Lower bounds from smaller clusters, for K⁺ μ⁺ μ⁻ μ⁻

Four point charges move in continuous three-dimensional space, with H = Σ pᵢ²/2mᵢ + Σᵢ<ⱼ qᵢqⱼ/rᵢⱼ and ħ = 1. Particles 1 to 4 are K⁺, μ⁺, μ⁻, μ⁻, with charges +1, +1, −1, −1 and masses 4.672, 1, 1, 1 in muon masses, so that energies are in muonic hartree. Only Coulomb forces act, and nothing decays. E is the bottom of the spectrum, at zero total momentum, with identical particles symmetric in space. Labels such as 13 name groups of particles. Bound E by splitting H.

Bounds are rounded outwards (lower ones down, upper ones up). Gaps, and percentages of them, come from the printed numbers.

If H is split into pieces, E is at least the sum of their ground energies. An attraction −g/r with kinetic energy νk²/2, where the momentum k is conjugate to the separation, has the ground energy −g²/(2ν). An isolated pair has ν = 1/mᵢ + 1/mⱼ:
attracting pairs | g | ν | energy alone
13, 14 | 1 | 1/4.672 + 1 | −0.4118
23, 24 | 1 | 2 | −0.25

Drop the repulsions (12, 34) and divide each particle's kinetic energy equally among its attractions. Rounded down, the pairs get ν₁₃ = ν₁₄ = 0.6070; ν₂₃ = ν₂₄ = 1, so E ≥ −½[2 × 1/0.6070 + 2 × 1/1] ≥ −2.6475. Better, particle 1 gives 0.5 to 13 and 0.5 to 14; 2 gives 0.5 to 23 and 0.5 to 24; 3 gives 0.7 to 13 and 0.3 to 23; 4 gives 0.7 to 14 and 0.3 to 24. Then ν₁₃ = ν₁₄ = 0.8070; ν₂₃ = ν₂₄ = 0.8, and E ≥ −½[2 × 1/0.8070 + 2 × 1/0.8] ≥ −2.4892.

At zero total momentum p₁ can be eliminated, and any combination Σcₙpₙ with cⱼ − cᵢ = 1 (and c₁ = 0) is conjugate to the separation of i and j. A semidefinite program picks
k₁₃ = 0.37p₂ + p₃ + 0.17p₄, ν₁₃ = 0.976
k₁₄ = 0.37p₂ + 0.17p₃ + p₄, ν₁₄ = 0.976
k₂₃ = −0.61p₂ + 0.39p₃ − 0.12p₄, ν₂₃ = 1.252
k₂₄ = −0.61p₂ − 0.12p₃ + 0.39p₄, ν₂₄ = 1.252
To three decimals, Σνk² is 1.199p₂² + 1.213p₃² + 1.213p₄² + 0.433p₂·p₃ + 0.433p₂·p₄ + 0.429p₃·p₄, and twice the kinetic energy is 1.214p₂² + 1.214p₃² + 1.214p₄² + 0.428p₂·p₃ + 0.428p₂·p₄ + 0.428p₃·p₄. Unrounded, the latter minus the former is positive semidefinite. So E ≥ −½[2 × 1/0.976 + 2 × 1/1.252] ≥ −1.8234.

A triple can also keep part of a repulsion. Each takes a positive part of the kinetic form, which fixes its three ν (rounded here, with their shares of the isolated values; the rest of each is spent in triples that lack that pair). Its energy is at least inf (hφ)/φ for its Hamiltonian h and any φ > 0 (Barta). Here log φ is a polynomial of 255 terms in compactified distances, and Bernstein expansions verify the infimum. With optimized shares:
134: potential −0.61/r₁₃ − 0.61/r₁₄ + 0.66/r₃₄, with ν₁₃ = 0.6424 (53%), ν₁₄ = 0.6424 (53%), ν₃₄ = 0.5099 (25%). Its pair 13 alone would have −0.2896, and the triple is above −0.29386.
234: potential −0.37/r₂₃ − 0.37/r₂₄ + 0.34/r₃₄, with ν₂₃ = 0.7095 (35%), ν₂₄ = 0.7095 (35%), ν₃₄ = 0.0343 (1.7%). Its pair 23 alone would have −0.09648, and the triple is above −0.11812.
123 (and likewise 124): potential −0.39/r₁₃ − 0.63/r₂₃ + 0.5/r₁₂, with ν₁₃ = 0.5412 (45%), ν₂₃ = 1.0771 (54%), ν₁₂ = 0.1446 (12%). Its pair 23 alone would have −0.1842, and the triple is above −0.18550.
So E ≥ −0.29386 − 0.11812 − 2 × 0.18550 ≥ −0.7830.

Alternatively, keep all six forces. At each distance R of its nuclei, a hydrogen molecule's electrons lie above the clamped curve W(R), which includes 1/R and is bounded below separately. Let −ε(s) be the resulting lower bound on the nuclear motion sk²/2 + W, so that ε(0) = 1.1746. Let 3 and 4 play the molecule's electrons, with an inverse mass of at least a = 1, and keep only the relative motion of 1 and 2, whose inverse masses, rounded down, add up to ν = 1.214. Scaling gives s = ν/a ≥ 1.2, and E ≥ −ε/a = −1.0118/1 ≥ −1.0118. Better, give a share θ of the whole potential to this molecule, with a = 0.9957, and the rest to a second, of opposite charges, in which 1 and 2 play the electrons, with inverse mass b = 0.214. What is left lets the nuclei vibrate with s = (1.214 − 2b)/a ≥ 0.78 and (2 − 2a)/b ≥ 0.04. So E ≥ −1.0118θ²/a − 1.1181(1 − θ)²/b, whose maximum, near θ = 0.837, is at least −0.8508. The value ε = 1.0118 isn't set by the well, but is all that is proved about W beyond R = 170.

From above, 200 correlated Gaussians give E ≤ −0.6880, in ball arithmetic. Relative to that energy:
pieces | E ≥ | gap | seconds
pairs, equal shares | −2.6475 | 285% | –
pairs, tuned shares | −2.4892 | 262% | –
pairs, mixed momenta | −1.8234 | 165% | 0.02
triples | −0.7830 | 14% | 56
one hydrogen molecule | −1.0118 | 47% | –
two hydrogen molecules | −0.8508 | 24% | –
Thus −0.7830 ≤ E ≤ −0.6880, from the row for triples. Triples close 92% of the gap that pairs leave.

The rest is uncertified. The triples' own trial energies add up to −0.7768, so up to about 6.5% of their gap comes from bounding them, and the rest from the splitting. With the repulsions dropped, the best triples would give about −1.76. In the Gaussian state the repulsion is 0.299 (12) and 0.306 (34), or 53% of the pairs' gap of 1.1354. Each triple's mean in that state exceeds its bound. The last column is the loss, relative to |E|, of the best splitting without that triple and its copies.
triple | mean | excess, over all copies | loss without it
134 | −0.26756 | 0.02630 | 25%
234 | −0.09314 | 0.02498 | 14%
123 (×2) | −0.16366 | 0.04368 | 63%

The relaxations' optimal ⟨1/r⟩, beside the Gaussian state's:
pairs | coupling | pairs' optimum | triples' optimum | Gaussians
12 | +1 | dropped | 0.28 | 0.299
13, 14 | −1 | 1.02 | 0.61 | 0.592
23, 24 | −1 | 0.799 | 0.43 | 0.398
34 | +1 | dropped | 0.25 | 0.306